A lower bound from overlapping impurity models for a 12-site piece of the triangular lattice in the Hubbard model

The sites, with one orbital each, lie on a triangular grid:

       1   2
 3   4   5       6
   7   8   9  10  11
        12

The 19 nearest-neighbour bonds are 1–2, 3–4–5, 7–8–9–10–11, 1–4, 1–5, 2–5, 3–7, 4–7, 4–8, 5–8, 5–9, 6–10, 6–11, 8–12 and 9–12. The Hamiltonian is H = −t Σ hᵢⱼ + U Σ nᵢ↑nᵢ↓, where hᵢⱼ = Σσ (c†ᵢσ cⱼσ + h.c.) hops along a bond. Here t = 1 and U = 6, so energies are in units of t.

We bound E₀, the lowest energy of this finite lattice model with 12 electrons, by writing H as small impurity models plus free electrons.

Bounds are rounded outwards (lower ones down, upper ones up). Gaps and their percentages come from the printed numbers.

The one-electron levels are −3.776, −2.220, −1.618, −1.515, 0.333, 0.406, 0.618, 1 (twice), 1.629, 2 and 2.142, so 12 free electrons close a shell below a gap of 0.212. The best determinant found, which breaks spin symmetry with |n↑ − n↓| up to 0.94, gives −4.550 and a Lanczos vector of spin 0 over 853,776 determinants gives E₀ ≤ −5.859. The difference, 1.309, serves as the correlation energy.

Let P be the spin-summed density matrix of free electrons at a temperature τ. For τ = 2, the best of seven tried for single sites, the chemical potential is 0.07 and the occupations, each rounded from its full value, are 1.74, 1.52, 1.40, 1.38, 0.93, 0.92, 0.86, 0.77 (×2), 0.63, 0.55 and 0.52. In P, site i is tied to just one other orbital, its bath fᵢ ∝ Σ Pᵢⱼcⱼ over j ≠ i. Since 6n↑n↓ = 3(n − 1)² + 3(n − 1), we take from H, for each site, the two-orbital piece 3(nᵢ − 1)² − vΣσ(c†ᵢσfᵢσ + h.c.) + a(nᵢ − 1) + b(Σσ f†ᵢσfᵢσ − 1), with fᵢ normalized. What remains has no interaction, and the lowest energies of all the parts add up to a lower bound, although the fᵢ overlap. A piece's lowest energy is taken over all electron numbers. Below, fᵢ is row i of 100P, rounded and without its smallest entries, for the first of the equivalent sites; v, a and b are tuned; and the slack is the piece's mean in the symmetry-averaged trial state less its bound.

sites | fᵢ ∝ | v | a | b | energy ≥ | slack
1 | 23c₂ + 22c₅ + 21c₄ − 2c₇ − 2c₈ | 0.67 | −0.33 | −0.37 | −0.5115 | 0.113
2 | 23c₁ + 22c₅ − 2c₈ | 0.5 | −0.41 | −0.22 | −0.3064 | 0.125
3 | 23c₇ + 22c₄ − 2c₅ | 0.53 | −0.3 | −0.24 | −0.3369 | 0.127
4 | 22c₃ + 22c₇ + 21c₁ + 20c₅ + 20c₈ − 2c₉ − 2c₁₂ | 0.86 | −0.33 | −0.57 | −0.7849 | 0.215
5 | 22c₁ + 22c₂ + 21c₉ + 20c₄ + 20c₈ − 2c₃ − 2c₇ | 0.85 | −0.18 | −0.33 | −0.7682 | 0.263
6, 11 | 23c₁₀ + 23c₁₁ | 0.63 | −0.26 | −0.34 | −0.4639 | 0.108
7 | 23c₃ + 22c₄ + 21c₈ − 2c₁ − 2c₅ | 0.62 | −0.24 | −0.31 | −0.4464 | 0.158
8 | 22c₁₂ + 21c₇ + 21c₉ + 20c₄ + 20c₅ − 2c₁ − 2c₂ | 0.88 | −0.42 | −0.55 | −0.8133 | 0.223
9 | 22c₁₀ + 22c₁₂ + 21c₅ + 21c₈ − 2c₄ | 0.79 | −0.25 | −0.17 | −0.6789 | 0.241
10 | 23c₆ + 23c₁₁ + 22c₉ | 0.63 | −0.2 | −0.28 | −0.4592 | 0.170
12 | 22c₈ + 22c₉ − 2c₄ | 0.47 | −0.45 | −0.19 | −0.2718 | 0.134

The 12 pieces add up to at least −6.3053. H's one-body matrix less theirs has eigenvalues e = 0.219, 0.320, 0.417, 0.493, 0.527, 0.533, 0.536, 0.539, 0.577, 0.936, 1.163 and 1.281, and the remainder is Σ e(n − 1) over those orbitals. With 12 electrons Σ e(n − 1) is at least −2.524, so E₀ ≥ −2.524 − 6.3053 = −8.8293. The 12 pieces' slacks add up to 1.985, which is 67% of the 2.9703 between this and the upper bound. The pieces take so much hopping that the gap at the Fermi level shrinks from 0.212 to almost nothing in the remainder.

With P unrounded, τ sets how far the baths reach. A piece can also be a bond with its baths (orthogonalized to it and each other), any one-body terms and tuned shares of U. Each bound is found and verified in about 0.2 s for sites and 2.0 s for bonds, and gaps are shares of the correlation energy.

τ | neighbours' share of Σ Pᵢⱼ², i ≠ j | E₀ ≥ from 12 sites | gap | E₀ ≥ from 19 bonds | gap
0.1 | 82% | −11.461 | 428% | −7.880 | 154%
0.2 | 87% | −10.554 | 359% | −7.790 | 148%
0.3 | 90% | −9.817 | 302% | −7.711 | 141%
0.5 | 93% | −9.062 | 245% | −7.578 | 131%
0.7 | 95% | −8.874 | 230% | −7.487 | 124%
1 | 97% | −8.751 | 221% | −7.367 | 115%
2 | 99.6% | −8.571 | 207% | −7.208 | 103%

Without baths, the bounds and gaps are −16.279 (796%) for sites, −14.038 (625%) for bonds and −9.488 (277%) for triples. At best, −7.208 ≤ E₀ ≤ −5.859. At other U, the best of those temperatures give:

U | best determinant | E₀ ≤ | τ | E₀ ≥ from sites | gap | τ | E₀ ≥ from bonds | gap
0.5 | −15.213 | −15.271 | 0.1 | −15.580 | 533% | 0.1 | −15.387 | 200%
1 | −13.719 | −13.903 | 0.7 | −14.667 | 415% | 0.1 | −14.214 | 169%
2 | −10.907 | −11.533 | 1 | −12.872 | 214% | 1 | −12.263 | 117%
4 | −6.616 | −8.006 | 2 | −10.302 | 165% | 2 | −9.286 | 92%
8 | −3.453 | −4.581 | 2 | −7.320 | 243% | 2 | −5.845 | 112%